The order of the low levels of O₂¹⁴⁺ at R = 0.4 bohr

Two electrons move in the continuum around fixed nuclei: O(1) and O(2) are a distance R apart, where R = 0.4. In atomic units Ĥ = h₁ + h₂ + 1/r₁₂, with h = −∇²/2 − 8/r_O(1) − 8/r_O(2). Energies omit the nuclear repulsion, 64/0.4 = 160. The point group is D∞h, of whose rotations about the z axis only multiples of 45° are used to sort the states. Levels are numbered 1¹Σg⁺, 2¹Σg⁺, … in each sector. How much of their order can be proved?

Bounds are rounded outwards (lower ones down, upper ones up). Gaps come from the printed numbers.

The states of h below −11.3 are counted by the eigenvalues above 1 of its Birman–Schwinger kernel. Expanding that in 1300 Sturmians, with a bound on the rest, shows that eigenvalue number 14 is at most 0.947, so there are only 13: 3×σg + 2×σu + 2×πu + πg + δg. Gaussian orbitals |i⟩ approximate those, and 2×σg + πg + σu + πu more allow for correlation. Bounds on their residuals prove h ≥ Σ eᵢ|i⟩⟨i| − 11.3(1 − P), where P projects on all 20. These are the main ones used below, with their radius about the centre of charge and their e:

orbital | √⟨r²⟩ | e
1σg | 0.253 | −56.531
1σu | 0.300 | −44.947
1πu | 0.459 | −24.244
2σg | 0.647 | −19.973
3σg | 0.57 | −16.837
2σu | 0.77 | −16.115
1πg | 0.68 | −14.728
1δg | 0.78 | −12.929

Without repulsion a configuration has its bare energy, the sum of its e. A state with an electron outside P is only known to lie above −56.531 − 11.3 = −67.831, a ceiling on every bound from these orbitals. Bazley's projection restores part of the repulsion: by Cauchy–Schwarz, 1/r₁₂ is at least the operator that is (Q r₁₂ Q)⁻¹ on a set Q of configurations and 0 elsewhere, so that replacement lowers every level. Here Q holds all 400 products, and the true Ĥ in the same space gives upper bounds (4.3 s). Each gap is relative to the level's distance below the one-electron ion at −56.528.

level | leading configuration (uncertified) | its bare energy | lower | upper | gap
1¹Σg⁺ | (1σg)² over 99% | −56.531 − 56.531 = −113.062 | −109.348 | −109.072 | 0.53%
1³Σu⁺ | 1σg 1σu over 99% | −56.531 − 44.947 = −101.478 | −99.060 | −99.008 | 0.12%
1¹Σu⁺ | 1σg 1σu over 99% | −56.531 − 44.947 = −101.478 | −96.880 | −96.294 | 1.5%
2¹Σg⁺ | (1σu)² 99% | −44.947 − 44.947 = −89.894 | −86.415 | −86.005 | 1.4%
1³Πu | 1σg 1πu over 99% | −56.531 − 24.244 = −80.775 | −78.576 | −78.508 | 0.31%
1¹Πu | 1σg 1πu over 99% | −56.531 − 24.244 = −80.775 | −78.239 | −78.050 | 0.88%
1³Σg⁺ | 1σg 2σg over 99% | −56.531 − 19.973 = −76.504 | −74.788 | −74.743 | 0.25%
3¹Σg⁺ | 1σg 2σg over 99% | −56.531 − 19.973 = −76.504 | −74.576 | −74.440 | 0.76%
2³Σg⁺ | 1σg 3σg over 99% | −56.531 − 16.837 = −73.368 | −71.425 | −71.275 | 1.0%
4¹Σg⁺ | 1σg 3σg over 99% | −56.531 − 16.837 = −73.368 | −71.262 | −70.958 | 2.1%
2³Σu⁺ | 1σg 2σu over 99% | −56.531 − 16.115 = −72.646 | −71.137 | −71.082 | 0.38%
2¹Σu⁺ | 1σg 2σu 99% | −56.531 − 16.115 = −72.646 | −71.021 | −70.900 | 0.84%
1³Πg | 1σg 1πg 99% | −56.531 − 14.728 = −71.259 | −69.633 | −69.525 | 0.83%
1¹Πg | 1σg 1πg 97% | −56.531 − 14.728 = −71.259 | −69.615 | −69.492 | 0.95%
1³Δg | 1σg 1δg over 99% | −56.531 − 12.929 = −69.460 | −68.157 | −67.955 | 1.8%
1¹Δg | 1σg 1δg over 99% | −56.531 − 12.929 = −69.460 | −68.152 | −67.929 | 2.0%

The same calculation puts every other level at −67.831 or above, so exactly 6·1 + 3·2 + 4·3 + 3·6 = 42 states lie lower, counting each level's spin and spatial degeneracy. The proved order is 1¹Σg⁺ < 1³Σu⁺ < 1¹Σu⁺ < 2¹Σg⁺ < 1³Πu < 1¹Πu < 1³Σg⁺ < 3¹Σg⁺ < 2³Σg⁺ < {4¹Σg⁺, 2³Σu⁺, 2¹Σu⁺} < {1³Πg, 1¹Πg} < {1³Δg, 1¹Δg}, with chains of overlapping enclosures in braces. Within braces, 2³Σu⁺ lies below 2¹Σu⁺.

Separate Temple–Lehmann bounds with correlated Gaussians narrow 1¹Σg⁺ to [−109.080957, −109.080931], 1³Σu⁺ to [−99.0103978, −99.0103324], 1¹Σu⁺ to [−96.3162640, −96.3161786] and 2¹Σg⁺ to [−86.02258, −86.02244].

Where one configuration makes up at least half of both a triplet and a singlet of the same symmetry, the best of these enclosures test Hund's rule. The means are those of the pure configuration in each spin:

configuration | levels | ⟨r₁₂⟩ | ⟨1/r₁₂⟩ | singlet − triplet | lower level
1σg 1σu | 1³Σu⁺, 1¹Σu⁺ | 0.453, 0.257 | 2.48, 5.30 | [2.6940684, 2.6942192] | triplet
1σg 1πu | 1³Πu, 1¹Πu | 0.510, 0.459 | 2.29, 2.80 | [0.269, 0.526] | triplet
1σg 2σg | 1³Σg⁺, 3¹Σg⁺ | 0.654, 0.642 | 1.78, 2.11 | [0.167, 0.348] | triplet
1σg 3σg | 2³Σg⁺, 4¹Σg⁺ | 0.573, 0.563 | 2.11, 2.44 | [0.013, 0.467] | triplet
1σg 2σu | 2³Σu⁺, 2¹Σu⁺ | 0.756, 0.752 | 1.58, 1.78 | [0.061, 0.237] | triplet
1σg 1πg | 1³Πg, 1¹Πg | 0.676, 0.672 | 1.77, 1.88 | [−0.090, 0.141] | undecided
1σg 1δg | 1³Δg, 1¹Δg | 0.773, 0.772 | 1.50, 1.53 | [−0.197, 0.228] | undecided